Bounding an observable with 2-RDM conditions: one N=N bond and two lone pairs of trans-diazene with its H1–N2–N3–H4 dihedral at 150°

trans-diazene (H₂N₂, SMILES [H]/N=N/[H], with its heavy atoms numbered from the left), turned about its N2–N3 bond so that the dihedral H1–N2–N3–H4 is 150° (from 180°). Bond lengths in Å: N2–N3 1.23. We keep 8 electrons in 6 delocalized RHF/6-31G orbitals, named by their main parts, and freeze the other 8. Filled in the mean field: 1 = σ(N2–N3), 2 = sp(N2) − sp(N3), 3 = π(N2–N3), 4 = σ(N2–N3) − sp(N2) − sp(N3). Empty: 5 = π*(N2–N3), 6 = σ*(N2–N3).

H = Σ h_pq E_pq + ½ Σ (pq|rs)(E_pq E_rs − δ_qr E_ps), where E_pq = a_p†a_q + b_p†b_q, and a and b annihilate up and down electrons. Our bounds are for this finite model, defined by these rounded integrals, with h_pq = h_qp, (pq|rs) = (qp|rs) = (rs|pq) and all others zero. Repulsion integrals under 6 were replaced by their mean field. All energies are in millihartree.
h11 = −5145, h22 = −3993, h33 = −3923, h44 = −3757, h55 = −3813, h66 = −3731, h13 = −51, h14 = −212, h25 = −1, h26 = −244, h34 = 30, h56 = 3
(11|11) = 815, (11|22) = 542, (11|33) = 572, (11|44) = 527, (11|55) = 592, (11|66) = 749, (22|22) = 544, (22|33) = 475, (22|44) = 530, (22|55) = 511, (22|66) = 548, (33|33) = 514, (33|44) = 465, (33|55) = 537, (33|66) = 561, (44|44) = 536, (44|55) = 506, (44|66) = 547, (55|55) = 585, (55|66) = 602, (66|66) = 748
(12|12) = 68, (13|13) = 70, (14|14) = 38, (15|15) = 36, (16|16) = 161, (23|23) = 42, (24|24) = 213, (25|25) = 53, (26|26) = 40, (34|34) = 24, (35|35) = 174, (36|36) = 30, (45|45) = 36, (46|46) = 63, (56|56) = 41
(11|13) = 19, (11|14) = 76, (11|26) = 80, (11|34) = −11, (22|14) = −7, (22|26) = 24, (22|34) = 9, (33|14) = 27, (33|25) = −12, (33|26) = 33, (44|13) = 9, (44|25) = 12, (55|14) = 24, (55|26) = 31, (66|13) = 17, (66|14) = 65, (66|26) = 52
(12|16) = 67, (12|23) = −14, (12|24) = −84, (12|35) = 65, (12|45) = −12, (12|46) = 8, (13|14) = −6, (13|25) = 44, (13|34) = −14, (13|56) = 47, (14|25) = −8, (14|56) = −10, (15|23) = 28, (15|35) = −9, (15|36) = 28, (15|45) = −15, (15|46) = −8, (16|23) = −17, (16|24) = −100, (16|35) = 123, (16|36) = 15, (16|45) = −24, (16|46) = 59, (23|24) = 32, (23|35) = −34, (23|36) = 11, (23|45) = −25, (23|46) = −18, (24|35) = −143, (24|36) = −22, (24|45) = 32, (24|46) = −73, (25|34) = −29, (25|56) = 24, (26|34) = −8, (35|36) = 15, (35|45) = −25, (35|46) = 67, (36|45) = −6, (36|46) = 8, (45|46) = −11

We want two-sided bounds on A = E64², twice the amplitude for moving a pair from orbital 4 to σ*(N2–N3), in the lowest singlet. Which conditions matter for it? The variational 2-RDM (two-electron reduced density matrix) lower bound, or bootstrap, is a semidefinite program. Its unknowns are the one- and two-body moments (expectation values), and it minimizes ⟨H⟩ under conditions that the true state meets. The moments that it finds, the minimizer, need not be those of any state. They can be taken real, and averaged over spin rotations and the changes of orbitals' signs that leave H unchanged. We start with the sum rules ⟨N⟩ = 8, ⟨E_pq N⟩ = 8⟨E_pq⟩ and ⟨S²⟩ = 0, and with ⟨O†O⟩ ≥ 0 for every O that removes two electrons (the P condition), adds two (Q) or moves one (G). To bound A, we minimize ⟨A⟩ or ⟨−A⟩ instead, with the ceiling ⟨H⟩ ≤ −19776.04, which is just above the energy of the trial state. At each step we try further conditions, going on to larger ones, up to a limit, if none gains much. We shortlist them by their results, and from that list keep the cheapest that narrows the range at least two thirds as much as the best. Tables also give the gain in the energy bound.

For orbital 1, say, α1 = a1†a1, β1 = b1†b1, α1′ = 1 − α1, n1 = E11, m1 = 2 − n1, S1 is its spin, and z1 and s1 project on zero and single occupation. A configuration lists the number of electrons in each orbital. We compare with a trial state, here the lowest singlet eigenvector, at −19776.050. Its main configurations, with their weights rounded down, are 222200 94.2%, 220220 3.4%, 121211 0.69%, 221111 0.52%, 022202 0.22%, 222020 0.15%. Numbers are computed in floating point unless they are called proved. Proved bounds are rounded outwards. Unproved energies and gains can be off by 1 in their last digit, as we round them so that they add up. Working uses the printed numbers, an expectation value given without working uses the unrounded moments, and a 0 may be a small number rounded.

The trial state has ⟨A⟩ = −0.0612. Adding λA to H, made Hermitian, would change its energy by λ⟨A⟩ − ½χλ² to second order, with χ = 1.16 per hartree. So actual states with a small extra energy g can shift ⟨A⟩ by about √(2χg). P, Q and G bound the energy by −19779.425, which is g = 3.385 below the ceiling, and that suggests a range of ±0.0886. Diagonalizing H + λA for all λ shows that actual singlet states within that g shift it by −0.0884 and +0.0889 at most.

Step 1. The range is −0.1783 to 0.0423, a width of 0.2206. We always look at the end that is further from the trial state's value. Here that is the lower end, the minimizer of ⟨A⟩. We show a few of the moments, rounded, in units of 10⁻⁴. We mostly pick ones that differ a lot from the trial state's, or that A or a test below depends on.
moment | meaning | trial state | minimizer
m4 | holes in orbital 4 | 138 | 274
z1 | σ(N2–N3) empty | 27 | 38
m1n6 | holes in σ(N2–N3) times electrons in σ*(N2–N3) | 200 | 277
m4n6 | holes in orbital 4 times electrons in σ*(N2–N3) | 124 | 401
S1·S3 | spin correlation of σ(N2–N3) and π(N2–N3) | −33 | −58
E64² | a pair from orbital 4 to σ*(N2–N3) | −612 | −1783
E41n6 | an electron from σ(N2–N3) to orbital 4, times electrons in σ*(N2–N3) | −135 | −189
Against the trial state, the minimizer changes the terms of H that move no electrons by +15.74. Among the others, it saves most on moving a pair from orbital 4 to σ*(N2–N3) (−7.38), then a pair from π(N2–N3) to π*(N2–N3) (−3.79), then a pair from σ(N2–N3) to σ*(N2–N3) (−3.12).
With K = n5 + n6 electrons excited, ⟨K(K − 1)⟩/⟨K⟩ would be 1 for double excitations alone. It is 1.04 in the trial state and 1.26 in the minimizer, whose excitations come in larger bunches.

In the first two steps we search separately for broken equations ⟨[H, E_pq]⟩ = 0, and may reserve a numbered test for one of them, even if other kinds of test promise more. To find the other numbered tests, we scan thousands of simple inequalities at the minimizer, and pick a few that it breaks, favouring short ones with a large estimated gain.

(1) An eigenstate's energy doesn't change to first order when orbital 4 is rotated into σ(N2–N3), so ⟨[H, E14]⟩ = 0. We write out the commutator's largest terms, with the moments as plain numbers, and add the others last.
⟨[H, E14]⟩ = ⟨123 E53E64 + 59 E64² − 67 E61E53 − 772 E41 − 59 E61² + 123 E64E35 + 98 E61E64 + …⟩ = 123(−0.1383) + 59(−0.1783) − 67(−0.1504) − 772(−0.0114) − 59(−0.1184) + 123(0.0435) + 98(−0.0427) + (−2.9) ≈ −3.4, which is impossible.

(2) W = 3 S1·S3 − 5 S1·S5 vanishes unless σ(N2–N3) has an unpaired electron. If only orbital 3 has one too, W ≥ −9/4, and if only 5 has, W ≥ −5/4. If both have, W is −½ in the quartet and −3 or 4 in the doublets. So W ≥ −3 s1.
⟨3 s1 + 3 S1·S3 − 5 S1·S5⟩ = 3(88) + 3(−58) − 5(28) = −50, which is impossible. The trial state gives 71.

Erdahl's T2 condition is ⟨O†O + OO†⟩ ≥ 0 for any sum O of products of a creator followed by two annihilators. The three-body terms cancel.
(3) This tests the amplitude for moving a pair from orbital 4 to σ*(N2–N3) with the T2 operators u = b4†a1a6 and v = b6†a1a4, writing (u,v) for ⟨u†v + vu†⟩.
(u,u) = ⟨α1β4′α6 + α1′β4α6′⟩ = ⟨α1′ − α1′β4′ − α1′α6 + β4′α6⟩ = 82 − 19 − 80 + 89 = 72
(v,v) = ⟨α1α4β6′ + α1′α4′β6⟩ = ⟨1 − α1′ − α4′ − β6 + α1′α4′ + α1′β6 + α4′β6⟩ = 10000 − 82 − 137 − 180 + 17 + 59 + 89 = 9766
(u,v) = ⟨−a6†b6†b4a4⟩ = 892
For O = 11u − v, (O,O) = 121(72) + 9766 − 22(892) = −1146, which is impossible. The trial state gives 5177.

T1 is like T2, but for products of three annihilators. Braces limit O to some orbitals. Three sets in braces give the orbitals for each of O's three factors. Doublet or quartet limits O to that spin. We can ask that a few orbitals have a positive reduced density matrix, with only the electron numbers and spins that the other orbitals can complete. Its higher moments are new unknowns, shared with any other condition on those orbitals. The Brillouin conditions are ⟨[H, E_pq]⟩ = 0, which holds in any eigenstate.
A condition's cost is its number of Lagrange multipliers: one for an equation or inequality, and r(r + 1)/2 for each spin block with r rows, which makes 2034 for P, Q and G.
To search for good orbitals for a type of condition, we estimate the gains of many choices for the end that we look at, solve with up to three of the most promising, and list the best for that end. Other candidates may just take the orbitals of a numbered test. In all we solve with 20 conditions, and list 10. From a long list like this one we also drop some at random, but never the best of all for that end.
condition | cost | energy gain | least ⟨A⟩ | greatest ⟨A⟩ | width
(3) alone | 1 | 0.000 | −0.1762 | 0.0423 | 0.2185
(1) alone | 1 | 0.000 | −0.1748 | 0.0393 | 0.2141
Brillouin conditions | 15 | 0.000 | −0.1743 | 0.0390 | 0.2133
doublet T1 on {6}{1,3,4}{1,3,4} | 45 | 0.113 | −0.1733 | 0.0413 | 0.2146
(2) for every choice of orbitals | 120 | 0.031 | −0.1777 | 0.0409 | 0.2186
(3) for every choice of orbitals | 120 | 0.000 | −0.1762 | 0.0423 | 0.2185
quartet T2 on {1,6}†{1,4,5,6}{3,4,5,6} | 210 | 0.102 | −0.1690 | 0.0402 | 0.2092
T1 on {1,4,5,6} | 220 | 0.101 | −0.1726 | 0.0411 | 0.2137
density matrices of {1,3,4}, {1,3,5} and {1,4,6} | 273 | 0.402 | −0.1561 | 0.0313 | 0.1874
quartet T2 on {1,2,3,4,6}†{1,5,6}{3,5,6} | 465 | 0.260 | −0.1656 | 0.0359 | 0.2015
The Brillouin conditions close 0% of the energy gap, and 3% of the range. We keep the density matrices of {1,3,4}, {1,3,5} and {1,4,6}.

Step 2. We look at the lower end, the minimizer of ⟨A⟩.
moment | meaning | trial state | minimizer
m4 | holes in orbital 4 | 138 | 244
z2 | orbital 2 empty | 17 | 25
m4n6 | holes in orbital 4 times electrons in σ*(N2–N3) | 124 | 341
S1·S2 | spin correlation of σ(N2–N3) and orbital 2 | 0 | 4
E64² | a pair from orbital 4 to σ*(N2–N3) | −612 | −1561
⟨K(K − 1)⟩/⟨K⟩ is 1.23, against 1.04 in the trial state.

(4) The spin of σ(N2–N3) can couple to orbital 2 only while that holds one electron, and S1·S2 is −¾ in a singlet and ¼ in a triplet. So S1·S2 ≤ ¼ s2.
⟨¼ s2 − S1·S2⟩ = ¼(4) − 4 = −3, which is impossible. The trial state gives 0.7.

(5) The spin of orbital 2 can't pair fully with π(N2–N3) and π*(N2–N3) at once. They have spin j ≤ 1, and its product with a spin ½ is at least −(j + 1)/2. So S2·(S3 + S5) ≥ −s2.
⟨s2 + S2·S3 + S2·S5⟩ = 4 + (−3) + (−4) = −3, which is impossible. The trial state gives 2.

We solve with 22 conditions, and list 10.
condition | cost | energy gain | least ⟨A⟩ | greatest ⟨A⟩ | width
(5) alone | 1 | 0.029 | −0.1557 | 0.0303 | 0.1860
(4) alone | 1 | 0.000 | −0.1557 | 0.0313 | 0.1870
Brillouin conditions | 15 | 0.002 | −0.1504 | 0.0283 | 0.1787
density matrix of {1,2} | 15 | 0.000 | −0.1557 | 0.0310 | 0.1867
(5) for every choice of orbitals | 60 | 0.036 | −0.1556 | 0.0299 | 0.1855
density matrix of {1,2,5} | 91 | 0.253 | −0.1526 | 0.0247 | 0.1773
T1 on {5,6}{1,3,4}{1,3,4} | 192 | 0.127 | −0.1528 | 0.0306 | 0.1834
density matrix of {1,3,5,6} | 507 | 0.929 | −0.1377 | 0.0110 | 0.1487
doublet T2 on {1,3,4}†{5,6}{1,3,4} | 666 | 0.515 | −0.1456 | 0.0258 | 0.1714
quartet T2 on {1,2,3,6}†{1,3,5,6}{2,3,5,6} | 820 | 0.335 | −0.1481 | 0.0232 | 0.1713
We keep the density matrix of {1,3,5,6}.

Step 3. We look at the lower end, the minimizer of ⟨A⟩. The unit is now 10⁻⁵.
moment | meaning | trial state | minimizer
n6 | electrons in σ*(N2–N3) | 2344 | 3218
z2 | orbital 2 empty | 172 | 256
m4n6 | holes in orbital 4 times electrons in σ*(N2–N3) | 1236 | 2877
S2·S5 | spin correlation of orbital 2 and π*(N2–N3) | 0 | −35
E64² | a pair from orbital 4 to σ*(N2–N3) | −6122 | −13775

(6) The spin of orbital 2 can't pair fully with σ(N2–N3), π(N2–N3) and π*(N2–N3) at once. They have spin j ≤ 3/2. So S2·(S1 + S3 + S5) ≥ −(5/4) s2.
⟨(5/4) s2 + S1·S2 + S2·S3 + S2·S5⟩ = (5/4)(40) + (−12) + (−33) + (−35) = −30, which is impossible. The trial state gives 23.8.

(7) W = 3 S2·S3 + 2 S2·S5 vanishes unless orbital 2 has an unpaired electron. If only orbital 3 has one too, W ≥ −9/4, and if only 5 has, W ≥ −3/2. If both have, W is 5/4 in the quartet and −5/4 ± ½√7 in the doublets. So, rounding down, W ≥ −(21/8) s2.
⟨(21/8) s2 + 3 S2·S3 + 2 S2·S5⟩ = (21/8)(40) + 3(−33) + 2(−35) = −64, which is impossible. The trial state gives 54.

We solve with 25 conditions, and list 10.
condition | cost | energy gain | least ⟨A⟩ | greatest ⟨A⟩ | width
(7) alone | 1 | 0.046 | −0.1373 | 0.0096 | 0.1469
(6) alone | 1 | 0.055 | −0.1370 | 0.0093 | 0.1463
Brillouin conditions | 15 | 0.016 | −0.1325 | 0.0092 | 0.1417
T1 on {1,2,3} | 37 | 0.000 | −0.1377 | 0.0110 | 0.1487
(7) for every choice of orbitals | 120 | 0.053 | −0.1372 | 0.0094 | 0.1466
density matrices of {1,2,6}, {2,3,6}, {2,4,6} and {2,5,6} | 364 | 0.471 | −0.1269 | −0.0007 | 0.1262
density matrix of {2,4,5,6} | 507 | 0.509 | −0.1257 | −0.0017 | 0.1240
quartet T2 on {1,2,3,4,5}†{2,4,5,6}{3,4,5,6} | 1275 | 0.338 | −0.1258 | 0.0032 | 0.1290
all of T1 | 2695 | 0.461 | −0.1289 | 0.0001 | 0.1290
T2 on {1,2,3,4,5,6}†{4,5,6}{2,3,4,6} | 8745 | 0.449 | −0.1255 | 0.0010 | 0.1265
We keep the density matrices of {1,2,6}, {2,3,6}, {2,4,6} and {2,5,6}.

Step 4. We look at the lower end, the minimizer of ⟨A⟩. The unit is now 10⁻⁴.
moment | meaning | trial state | minimizer
m4 | holes in orbital 4 | 138 | 204
n6 | electrons in σ*(N2–N3) | 234 | 308
m4n6 | holes in orbital 4 times electrons in σ*(N2–N3) | 124 | 255
E64² | a pair from orbital 4 to σ*(N2–N3) | −612 | −1269
E61E53 | electrons from σ(N2–N3) to σ*(N2–N3) and from π(N2–N3) to π*(N2–N3) | −1473 | −1533

T2′ extends T2 by letting each of its two squares add its own single annihilators, on any of the same orbitals, to O. The stability condition is ⟨[O†, [H, O]]⟩ ≥ 0 for every combination O of the E_pq, which keeps N and S and so can't lower the energy.
We solve with 16 conditions, and list 10.
condition | cost | energy gain | least ⟨A⟩ | greatest ⟨A⟩ | width
Brillouin conditions | 15 | 0.008 | −0.1224 | −0.0024 | 0.1200
T1 on {5,6}{4,5,6}{1,3,5,6} | 281 | 0.005 | −0.1268 | −0.0007 | 0.1261
density matrix of {3,4,5,6} | 507 | 0.450 | −0.1176 | −0.0117 | 0.1059
stability condition | 666 | 0.000 | −0.1269 | −0.0007 | 0.1262
doublet T2 on {1,3,4}†{5,6}{1,3,4} | 666 | 0.192 | −0.1228 | −0.0032 | 0.1196
T1 on {1,3,4,5,6} | 875 | 0.043 | −0.1255 | −0.0015 | 0.1240
T2′ on {1,3,4,5}†{5,6}{2,3,5,6} | 2040 | 0.513 | −0.1174 | −0.0128 | 0.1046
all of T1 | 2695 | 0.265 | −0.1211 | −0.0065 | 0.1146
T2 on {1,2,3,4,5,6}†{5,6}{1,3,4,5} | 4998 | 0.273 | −0.1207 | −0.0057 | 0.1150
T2′ on {1,2,3,4,5,6}†{4,5,6}{1,3,5,6} | 10263 | 0.892 | −0.1039 | −0.0230 | 0.0809
We keep T2′ on {1,2,3,4,5,6}†{4,5,6}{1,3,5,6}.

In one more step we solve with 18 conditions, but the one that we would keep narrows the range by only 5%. We stop without it.

For comparison, we add whole conditions to P, Q and G in place of ours.
condition | cost | energy gap | width | width with the Brillouin conditions too
all of T1 | 2695 | 2.234 | 0.1739 | 0.1678
all of T2′ | 30201 | 0.157 | 0.0397 | 0.0376

For the conditions that we kept, the Lagrange multipliers write A and −A as constants plus terms with nonnegative expectation values (sum-of-squares certificates, too long to print). Rounding them and the trial state, checking in exact arithmetic and rounding the result outwards proves −0.1039 ≤ ⟨A⟩ ≤ −0.0229.